A random-field ferromagnet on the square lattice, repeating every 20 sites

The infinite square lattice consists of the integer points (x, y), with metric R² = x² + y². Spins σ = ±1 have H = −Σ J σσ′ − Σ η σ, with bonds on the pairs at R² = 1. The couplings have periods (5,0) and (0,4). Counting x from 0 along each row, the rows y = 0 to 3 of a cell are abcde, fghij, klmno, pqrst. Two letters name a bond, which may cross into the next cell. Unless listed, J = 1 and η = 0.

Sample 1: η = −1 on f, g, j, r; η = 1 on b, h, k, l; η = −2 on n, s; η = 2 on q; η = −3 on d; η = 3 on p, t; η = −4 on m, o.
Sample 2: η = −1 on f, j, m; η = 1 on h, i, l, t; η = −2 on g; η = 2 on o; η = −3 on a, k, n; η = 3 on r, s; η = −4 on d; η = 4 on b.
Sample 3: η = 2 on e; η = −3 on b; η = 3 on h, n; η = −4 on l.
Sample 4: η = −1 on f, m; η = 1 on q; η = −2 on e, t; η = 2 on n, p; η = −3 on d; η = 3 on b, i, r; η = −4 on k; η = 4 on h.

Bound each sample's ground-state energy per cell, E₀, over all configurations of the infinite lattice.

Per cell, E = −S + 2W, where S is the sum of the strengths |J| and |η|, and W is that sum over the broken (positive) terms. A path of bonds between opposite fields, written [a…b], must break a bond or an end's field. If such paths are weighted so that those through each term add to at most its strength, their total weight is at most W. Those tried here repeat no letter and have at most 6 terms.

Sample 1 has S = 71. Its shortest candidates have 3 terms ([bg], [fk], [gh], [gl], [hm], [ko], [lm], [ot], [qr], [st]), and the best weights give W ≥ 7. Breaking hm, lm, ot, qr, st, g, k in every cell (a single letter is a field) would pay for these, but gives [bgf] no break. Allowing up to 4, 5 terms (53, 167 candidates) gives 11, 12.
The certificate puts weight 1 on [fk], [lm], [ot], [st], [glq], [hin], [jet], [okp], [pqr], [bghm], [deap], [dcbq]. So E₀ ≥ −71 + 2·12 = −47.
Setting σ = −1 on the whole cell breaks b, h, k, l, p, q, t, so W = 12 and E₀ = −47. The shortest paths proved 58% of W. A ground state can break terms with spare strength only at zero density, and here these are ab, af, ch, cr, di, ds, fg, fj, ij, jo, kl, mn, mr, no, ns, pt, rs, d, m, n, o, s.

Sample 2 has S = 74. Its shortest candidates have 3 terms ([ab], [bg], [di], [ds], [gh], [gl], [hm], [ij], [in], [jo], [kl], [ko], [lm], [mr], [no], [ns]), and the best weights give W ≥ 10. Breaking ab, bg, ds, gh, ns, i, l, m, o in every cell would pay for these, but gives [apt] no break. Allowing up to 4, 5 terms (51, 183 candidates) gives 12, 16.
The certificate puts weight 1 on [ab], [di], [ds], [gl], [jo], [mr], [ns], [no], [bgf], [dcr], [hmn], [kot], [apts], [bqlk], [bchg], [kpqr]. So E₀ ≥ −74 + 2·16 = −42.
Setting σ = +1 only on r, s breaks cr, ds, mr, ns, qr, st, b, h, i, l, o, t, so W = 16 and E₀ = −42. The shortest paths proved 63% of W. Strength is spare on ae, af, de, ej, et, fj, fk, hi, ij, in, lm, rs, a, d.

Sample 3 has S = 55. Its shortest candidates have 4 terms ([bae], [bch], [bgh], [hgl], [hml], [lmn]), and the best weights give W ≥ 4. Breaking ab, bc, gh, lm in every cell would pay for these, but gives [lkon] no break. Allowing up to 5, 6 terms (8, 60 candidates) gives 5, 7.
The certificate puts weight 1 on [bch], [bae], [hml], [hgl], [lkon], [bgfje], [lqrmn]. So E₀ ≥ −55 + 2·7 = −41.
Setting σ = +1 on the whole cell breaks b, l, so W = 7 and E₀ = −41. The shortest paths proved 57% of W. Strength is spare on af, ap, bq, cd, cr, de, di, ds, et, fk, hi, ij, in, jo, kp, ns, ot, pq, pt, rs, st, n.

Sample 4 has S = 71. Its shortest candidates have 3 terms ([di], [hm], [kp], [mn], [mr], [pt]), and the best weights give W ≥ 4. Breaking di, kp, pt, m in every cell would pay for these, but gives [bgf] no break. Allowing up to 4, 5 terms (35, 121 candidates) gives 12, 13.
The certificate puts weight 1 on [di], [mr], [pt], [baf], [dsr], [dch], [eji], [eap], [kpq], [kon], [nst], [hgfk], [klqr]. So E₀ ≥ −71 + 2·13 = −45.
Setting σ = +1 on the whole cell breaks d, e, f, k, m, t, so W = 13 and E₀ = −45. The shortest paths proved 31% of W. Strength is spare on bc, bg, bq, cr, de, et, fj, gl, hi, hm, in, jo, lm, mn, ot, b, h, i.

All this took 0.2 s, with the cell's paths already listed.